Random springs in a harmonic ideal hexagonal close-packed lattice: the zero-point energy

Atoms of mass 1 on an infinite ideal hexagonal close-packed lattice move in three dimensions. A spring along the unit vector d costs ½K(d·(x_i − x_j))², with K = 1 to first neighbours (6 springs per atom). Independently, with probability 2/3, each spring has its stiffness multiplied by 3.
Bound the quantum ground-state energy per atom, e, with ħ = 1.

Bounds and ranges, including those in percent, are rounded outwards (lower ends down, upper ends up). Gaps and other percentages come from the printed bounds.

Let ξ = 1 or 3 be the factor on a spring's stiffness, so that ξ_k = ⟨ξᵏ⟩ = 7/3, 19/3, 55/3, 163/3. With D the force-constant matrix in mass-weighted coordinates, e = ½ tr √D per atom. This is 2.8924 to 2.8930 if every ξ = 1, and 5.0097 to 5.0108 if every ξ = 3. It is jointly concave in the ξ's and, as a trace norm, jointly convex in their square roots. By Jensen's inequality, the uniform crystal with ξ = 7/3 gives e ≤ 4.420, and that with ξ = 2.214 ≤ ⟨√ξ⟩² gives e ≥ 4.303. The latter is also the energy of two pure domains, up to rounding.

At most μ₀ = 3 modes per atom can have ω > 0. The moments μ_k = tr Dᵏ per atom are sums over closed walks on the springs. Staying on one has the weight K(1/m_i + 1/m_j), and stepping to another at the same atom ±K/m times the cosine of their angle. Using one spring j times brings a factor ξ_j:
μ₁ = 12ξ₁ = 28
μ₂ = 24ξ₂ + 36ξ₁² = 348
μ₃ = 48ξ₃ + 216ξ₁ξ₂ + 78ξ₁³ = 45566/9
μ₄ = 96ξ₄ + 576ξ₁ξ₃ + (2746/9)ξ₂² + (9196/9)ξ₁²ξ₂ + (1967/18)ξ₁⁴ ≈ 80565.97

Now 2e sums ω over the modes, and μ_k sums ω²ᵏ. By Hölder's inequality, e ≤ ½√(μ₀μ₁) ≤ 4.5826 and e ≥ ½√(μ₁³/μ₂) ≥ 3.9711. Polynomials that are nonnegative for ω ≥ 0 and have no odd power beyond ω, summed over the modes, do better:
(ω − 2)²(ω − 4)²(ω² + 12ω + 44) = ω⁶ − 48ω⁴ + 1200ω² − 3456ω + 2816 ≥ 0, so 6912e ≤ 2816μ₀ + 1200μ₁ − 48μ₂ + μ₃, or e ≤ 4.3992.
ω(ω − 3)²(ω − 4)²(61ω³ + 854ω² + 4309ω + 8232) = 61ω⁸ − 3194ω⁶ + 64621ω⁴ − 762480ω² + 1185408ω ≥ 0, so 2370816e ≥ 762480μ₁ − 64621μ₂ + 3194μ₃ − 61μ₄, or e ≥ 4.2675.

Such polynomials with n double roots need the moments up to μ_2n, and the best roots are Gauss nodes. The moments are exact, from an expansion in the fluctuations of ξ with the listed number of terms.
n | μ_2n/μ_(2n−1) | terms | e ≥ | e ≤ | gap/upper bound | seconds from n − 1 to n
2 | 15.9 | 7812 | 4.285 | 4.396 | 2.5% | 0.03
3 | 17.4 | 170252 | 4.343 | 4.378 | 0.80% | 0.6
4 | 18.2 | 3540868 | 4.3589 | 4.3728 | 0.32% | 18
In all, 4.3589 ≤ e ≤ 4.3728.

The random mixture lies 1.2% to 1.7% above two pure domains. At other probabilities, with n = 3:
probability | μ₁ | μ₂ | e ≥ | e ≤ | excess over domains
0.1 | 14.4 | 95.04 | 3.106 | 3.138 | 0.03% to 1.10%
0.25 | 18 | 153 | 3.448 | 3.486 | 0.7% to 1.9%
0.5 | 24 | 264 | 3.996 | 4.034 | 1.1% to 2.1%
0.75 | 30 | 393 | 4.510 | 4.543 | 0.6% to 1.4%
0.9 | 33.6 | 479.04 | 4.8031 | 4.8309 | 0.08% to 0.69%